Counting the levels of NB¹¹⁺ under −2 at R = 1.5

An electron in ℝ³ has H = −½Δ − 7/r_A − 5/r_B in atomic units, with A and B fixed 1.5 apart. How many states, not counting spin, lie below E = −2?

Intervals for energies are rounded outwards (lower ends down, upper ends up). The percentage comes from the printed numbers.

The united atom, of charge 12, has n < 6 there, or 1 + 4 + 9 + 16 + 25 = 55 states. The classical phase space holds 67.9. None of this is a proof.

With ξ = (r_A+r_B)/1.5, η = (r_B−r_A)/1.5 and axial angular momentum ±m, 2r_Ar_B(H + 2) splits into
X = −∂(ξ²−1)∂ + m²/(ξ²−1) + 2.25(ξ²−1) − 18ξ and Y = −∂(1−η²)∂ + m²/(1−η²) + 2.25(1−η²) − 3η.
Its positive prefactor keeps the number of negative directions, so each pair of eigenvalues with αᵢ + βⱼ < 0 is one level under −2, whose united-atom name has l = j+m and n = i+l+1. On Laguerre and Legendre series X and Y are diagonal plus squares. Dropping all squares gives αᵢ ≥ 3(2i+m+1) − m²/4 − 48 and βⱼ ≥ l(l+1) − 3. Keeping the squares among the first N and L coefficients raises these floors, and setting the other coefficients to zero gives ceilings. That brackets the number of levels at each m:
N | L | m=0 | m=1 | m=2 | m=3 | m=4 | m≥5 | states | time
0 | 0 | 0–38 | 0–30 | 0–21 | 0–11 | 0–6 | 0–2 | 0–178 | 1 ms
2 | 3 | 6–38 | 6–26 | 5–17 | 3–9 | 1–3 | 0 | 36–148 | 7 ms
3 | 5 | 12–34 | 10–21 | 7–14 | 3–6 | 1 | 0 | 54–118 | 10 ms
4 | 7 | 17–30 | 12–19 | 8–11 | 4–5 | 1 | 0 | 67–102 | 10 ms
5 | 9 | 18–26 | 13–16 | 8–9 | 4 | 1 | 0 | 70–86 | 20 ms
6 | 12 | 18–22 | 13–14 | 8 | 4 | 1 | 0 | 70–76 | 20 ms
8 | 16 | 18 | 13 | 8 | 4 | 1 | 0 | 70 | 30 ms

Here are the eigenvalues, each certified to a unit in its last place, and the last β with which each α has a negative sum. All of them grow with m, so the first empty m ends the list.
m = 0: α = −32.512, −23.338, −16.733, −9.521, 0.201, …; β = 0.000, 3.775, 7.266, 13.208, 21.175, 31.158, 43.149, …. −32.512 pairs up to 31.158 (1sσ to 6hσ); −23.338 pairs up to 21.175 (2sσ to 6gσ); −16.733 pairs up to 13.208 (3sσ to 6fσ); −9.521 pairs up to 7.266 (4sσ to 6dσ).
m = 1: α = −32.4, −22.8, −14.6, −5.5, 5.4, …; β = 3.2, 7.5, 13.3, 21.2, 31.2, 43.2, …. −32.4 pairs up to 31.2 (2pπ to 6hπ); −22.8 pairs up to 21.2 (3pπ to 6gπ); −14.6 pairs up to 13.3 (4pπ to 6fπ); −5.5 pairs up to 3.2 (5pπ).
m = 2: α = −32.1, −21.9, −12.3, −1.8, …; β = 7.7, 13.5, 21.4, 31.3, 43.2, …. −32.1 pairs up to 31.3 (3dδ to 6hδ); −21.9 pairs up to 21.4 (4dδ to 6gδ); −12.3 pairs up to 7.7 (5dδ).
m = 3: α = −31.52, −20.62, −9.86, …; β = 13.86, 21.62, 31.47, 43.37, …. −31.52 pairs up to 31.47 (4fφ to 6hφ); −20.62 pairs up to 13.86 (5fφ).
m = 4: α = −30.8, −19.2, …; β = 22.0, 31.7, …. −30.8 pairs up to 22.0 (5gγ).
m = 5: α = −30.0, …; β = 32.0, …. No sum is negative.
That makes exactly 18 + 2×(13 + 8 + 4 + 1) = 70 states.

Compared with the united atom, 6gδ, 6fσ, 6hπ, 6hσ, 6fπ, 6hδ, 6dσ, 6hφ, 6gπ and 6gσ have sunk below −2 while 5sσ has risen above −2. As 70 > 55, merging the nuclei, which does bound the ground state from below, fails for excited ones. The last level in is 6hφ, in [−2.0035, −2.0034], and the first out is 5sσ, in [−1.9875, −1.9874]. Phase space was 3.0% too low.

At R = 6, X's last terms become 36(ξ²−1) − 72ξ, and Y's 36(1−η²) − 12η.
m = 0: α = −66.581, −50.521, −29.182, −3.976, 24.472, …; β = 0.000, 21.715, 21.815, 35.842, 39.906, 49.872, 61.238, 74.937, …. −66.581 pairs up to 61.238 (1sσ to 7iσ); −50.521 pairs up to 49.872 (2sσ to 7hσ); −29.182 pairs up to 21.815 (3sσ to 5dσ); −3.976 pairs up to 0.000 (4sσ).
m = 1: α = −60.2, −41.0, −17.5, 9.4, …; β = 12.0, 30.7, 31.6, 42.1, 50.1, 61.6, …. −60.2 pairs up to 50.1 (2pπ to 6hπ); −41.0 pairs up to 31.6 (3pπ to 5fπ); −17.5 pairs up to 12.0 (4pπ).
m = 2: α = −53.2, −31.4, −6.0, …; β = 24.0, 38.8, 41.9, 51.6, 62.5, …. −53.2 pairs up to 51.6 (3dδ to 6hδ); −31.4 pairs up to 24.0 (4dδ).
m = 3: α = −45.7, −21.8, …; β = 36.0, 47.4, …. −45.7 pairs up to 36.0 (4fφ).
m = 4: α = −38.0, …; β = 48.1, …. No sum is negative.
That makes exactly 17 + 2×(9 + 5 + 1) = 47 states. From R = 1.5, the list gains 7iσ and 7hσ but loses 14 levels.